Eleven neutrons in the 0j15/2 shell with an attraction in J = 8 pairs alone: bounds on the lowest I = 1/2 level

Eleven neutrons occupy one j = 15/2 orbit, a finite basis of 16 states. In MeV,
H = −n₈,
where n_J counts the pairs of angular momentum J = 0, 2, …, 14. The lowest level thus has as many J = 8 pairs as its quantum numbers permit. Bound E, the lowest of the two levels with total spin I = 1/2.

Bounds are rounded outwards (lower ones down, upper ones up), and the certificate's collected terms down. Gaps and percentages come from the printed numbers.

⟨H⟩ depends only on the mean n_J ≥ 0, so minimizing it under any conditions that every state obeys bounds E from below. There are 11·10/2 = 55 pairs, so E ≥ 55·(−1) = −55. Written as a sum over pairs, I² fixes X = 6 n₂ + 20 n₄ + 42 n₆ + 72 n₈ + 110 n₁₀ + 156 n₁₂ + 210 n₁₄ at I(I + 1) + 11·9·j(j + 1) = 3/4 + 25245/4 = 6312. These sum rules give −37.96, at n₈ = 873/23 and n₁₄ = 392/23.

The square of the rank-k multipole operator (k = 2, …, 15) can't be negative. Recoupled into pairs, it is G_k = 11 + 2 Σ R_k(J) n_J ≥ 0, with R_k(J) = −16{15/2 15/2 J; 15/2 15/2 k} (a 6j symbol). The five holes form pairs too. In a channel of w = 2J + 1 states, reordering the operators counts h_J = n_J + w(1 − 2·11/16) ≥ 0 of them, so n₀ ≥ 3/8, n₂ ≥ 15/8, n₄ ≥ 27/8, n₆ ≥ 39/8, n₈ ≥ 51/8, n₁₀ ≥ 63/8, n₁₂ ≥ 75/8 and n₁₄ ≥ 87/8. With v particles unpaired (the seniority), the quasi-spin Casimir gives n₀ = (11 − v)(7 − v)/32. Only v = 5 occurs here, so n₀ = 3/8.

Of these 23 inequalities the minimum violates twelve. Each step imposes the violated one that raises the bound most. Only the closest runners-up are named, and bounds come from the unrounded minima.
1. G₁₃ ≈ 11 − 2 n₀ + 0.4471 n₂ + 0.474 n₄ − 0.7567 n₆ − 0.5047 n₈ − 0.0927 n₁₀ − 0.0054 n₁₂ − 0.0001 n₁₄ is −8.16 there. Imposing G₁₃ ≥ 0 gives E ≥ −28.35, at n₄ ≈ 6.98, n₈ ≈ 28.35 and n₁₄ ≈ 19.67. In its place, G₈ (which was −16) would give −29.50, G₁₂ (which was −17) would give −29.59 and G₄ (which was −17) would give −31.50.
2. Imposing n₆ ≥ 39/8 gives E ≥ −21.60, at n₄ ≈ 7.57, n₆ = 39/8, n₈ ≈ 21.60 and n₁₄ ≈ 20.96. In its place, G₁₂ (which was −7.8) would give −23.24, G₈ (which was −13) would give −23.30 and n₁₀ ≥ 63/8 would give −25.18.
3. Imposing n₁₀ ≥ 63/8 gives E ≥ −18.43, at n₄ ≈ 5.73, n₆ = 39/8, n₈ ≈ 18.42, n₁₀ = 63/8 and n₁₄ ≈ 18.09. In its place, G₄ (which was −21) would give −18.89.
4. Imposing n₁₂ ≥ 75/8 gives E ≥ −16.88, at n₄ ≈ 4.19, n₆ = 39/8, n₈ ≈ 16.87, n₁₀ = 63/8, n₁₂ = 75/8 and n₁₄ ≈ 11.81. In its place, G₅ (which was −11) would give −17.04.
5. Imposing n₀ ≥ 3/8 gives E ≥ −15.77, at n₀ = 3/8, n₄ ≈ 4.59, n₆ = 39/8, n₈ ≈ 15.76, n₁₀ = 63/8, n₁₂ = 75/8 and n₁₄ ≈ 12.15. In its place, G₁₂ (which was −1.7) would give −15.78.
6. G₈ = 11 + (965770 n₀ − 215878 n₂ − 150190 n₄ + 305762 n₆ − 313158 n₈ + 293930 n₁₀ − 359086 n₁₂ − 72670 n₁₄)/482885 is −0.82 there. Imposing G₈ ≥ 0 gives E ≥ −15.43, at n₀ = 3/8, n₄ ≈ 4.40, n₆ = 39/8, n₈ ≈ 15.43, n₁₀ ≈ 8.69, n₁₂ = 75/8 and n₁₄ ≈ 11.85. In its place, n₂ ≥ 15/8 would give −15.63.
7. G₂ = 11 + (3570 n₀ + 3074 n₂ + 2010 n₄ + 602 n₆ − 798 n₈ − 1710 n₁₀ − 1526 n₁₂ + 490 n₁₄)/1785 is −1.64 there. Imposing G₂ ≥ 0 gives E ≥ −15.14, at n₀ ≈ 0.563, n₄ ≈ 4.75, n₆ = 39/8, n₈ ≈ 15.13, n₁₀ ≈ 8.04, n₁₂ = 75/8 and n₁₄ ≈ 12.27. In its place, n₂ ≥ 15/8 would give −15.22.
8. Imposing n₀ ≤ 3/8 gives E ≥ −15.08, at n₀ = 3/8, n₂ ≈ 3.16, n₄ ≈ 1.10, n₆ = 39/8, n₈ ≈ 15.08, n₁₀ ≈ 9.00, n₁₂ = 75/8 and n₁₄ ≈ 12.04. In its place, n₂ ≥ 15/8 would give −15.10.
9. G₁₂ = 11 + (1114350 n₀ − 476330 n₂ + 180550 n₄ + 144670 n₆ − 414330 n₈ − 174930 n₁₀ − 17058 n₁₂ − 330 n₁₄)/557175 is −3.66 there. Imposing G₁₂ ≥ 0 gives E ≥ −14.99, at n₀ = 3/8, n₂ ≈ 0.561, n₄ ≈ 4.03, n₆ ≈ 5.35, n₈ ≈ 14.99, n₁₀ ≈ 8.05, n₁₂ = 75/8 and n₁₄ ≈ 12.27. In its place, G₅ (which was −3.7) would give −15.01.
10. Imposing n₂ ≥ 15/8 gives E ≥ −13.47, at n₀ = 3/8, n₂ = 15/8, n₄ ≈ 4.072, n₆ ≈ 5.065, n₈ ≈ 13.467, n₁₀ = 63/8, n₁₂ = 75/8 and n₁₄ ≈ 12.896. In its place, G₄ (which was −0.91) would give −14.70.
Now all 23 hold, and G₁₃, n₆ ≥ 39/8 and G₂ are no longer tight. For a certificate, subtract the conditions with rounded multipliers, collect terms, and give all 55 pairs the lowest coefficient:
H ≥ H − 0.4645 h₁₀ − 0.13956 h₁₂ − 0.029257 G₈ − 1.7267 (3/8 − n₀) − 1.0102 G₁₂ − 1.2188 h₂ − 0.0017014 (X − 6312)
≥ 5.9092 − 0.3523 n₀ − 0.3524 n₂ − 0.3523 n₄ − 0.3523 n₆ − 0.3524 n₈ − 0.3524 n₁₀ − 0.3523 n₁₂ − 0.3523 n₁₄
≥ 5.9092 − 55·0.3524 ≥ −13.48. The unrounded certificate, which isn't printed, proves the stronger −13.47.
Leaving out one group at a time, the linear program falls to −14.86 without the hole pairs, to −14.41 without the even-rank G_k and to −13.78 without seniority, and can spare the odd-rank G_k.

Trial states in this sector bound E from above. One of greatest G₂, with n_J ≈ 0.38, 2.81, 4.49, 6.91, 7.52, 9.69, 10.45, 12.75, gives E ≤ −7.51. The best I = 1/2 vector in 190 determinants (0.1 s), with n_J ≈ 0.38, 2.21, 4.72, 5.50, 9.38, 10.39, 10.24, 12.18, gives E ≤ −9.38. The best vector's excess of 4.10 MeV over −13.48 comes from the certificate's terms (multiplier times value in the unrounded state), led by 1.0102·2.26 for G₁₂ (56%), 0.4645·2.51 for h₁₀ (28%), 1.2188·0.339 for h₂ (10%), 0.13956·0.865 for h₁₂ (3%) and 0.029257·3.56 for G₈ (3%).

For O of the form a†a†a† (T1) or a†a†a (T2), the three-body terms of O†O + OO† ≥ 0 cancel, which leaves 40 matrix conditions on the n_J, of size ≤ 8. Step 10 violates 17, above all T2 at rank 9/2. That one implies 15 n₀ − 61 n₂ + 109 n₄ + 75 n₆ − 56 n₈ + 3 n₁₀ + 45 n₁₂ − 46 n₁₄ ≥ 0, where step 10 has −187, and this cut alone gives −12.61. With all 40, a minimum (uncertified) has n_J ≈ 0.38, 1.88, 3.81, 6.18, 11.21, 9.16, 10.18, 12.20.
conditions | E ≥ | gap | time
sum rules | −37.96 | 1797% | <1 ms
linear program | −13.47 | 257% | 2 ms
+ T1 | −13.47 | 257% | 30 ms
+ T2 | −11.22 | 116% | 60 ms
Gaps to the upper bound are shares of the 1.59 MeV of binding below −7.79, the mean energy of all states. So −11.22 ≤ E ≤ −9.38 MeV, with the lower bound from the T2 row, whose own certificate isn't printed.

Nearby spins have these numbers of levels, two lower bounds and upper bound.
I | levels | linear program | + T1, T2 | E ≤
1/2 | 2 | −13.47 | −11.22 | −9.38
3/2 | 4 | −13.77 | −11.63 | −9.26
5/2 | 6 | −13.74 | −11.64 | −9.93
7/2 | 8 | −13.70 | −11.61 | −10.05
9/2 | 9 | −13.66 | −11.57 | −10.05
11/2 | 11 | −13.60 | −11.52 | −9.70
13/2 | 11 | −13.54 | −11.47 | −9.71
15/2 | 13 | −13.46 | −11.39 | −10.50
The ground state lies at or below −10.50. Run on all 27 possible spins, listed or not, the linear program leaves I ≤ 43/2 for it, the least bound among the rest being −10.22 at I = 45/2. Adding T1 and T2 leaves I ≤ 29/2, the least bound among the rest being −10.37 at I = 31/2.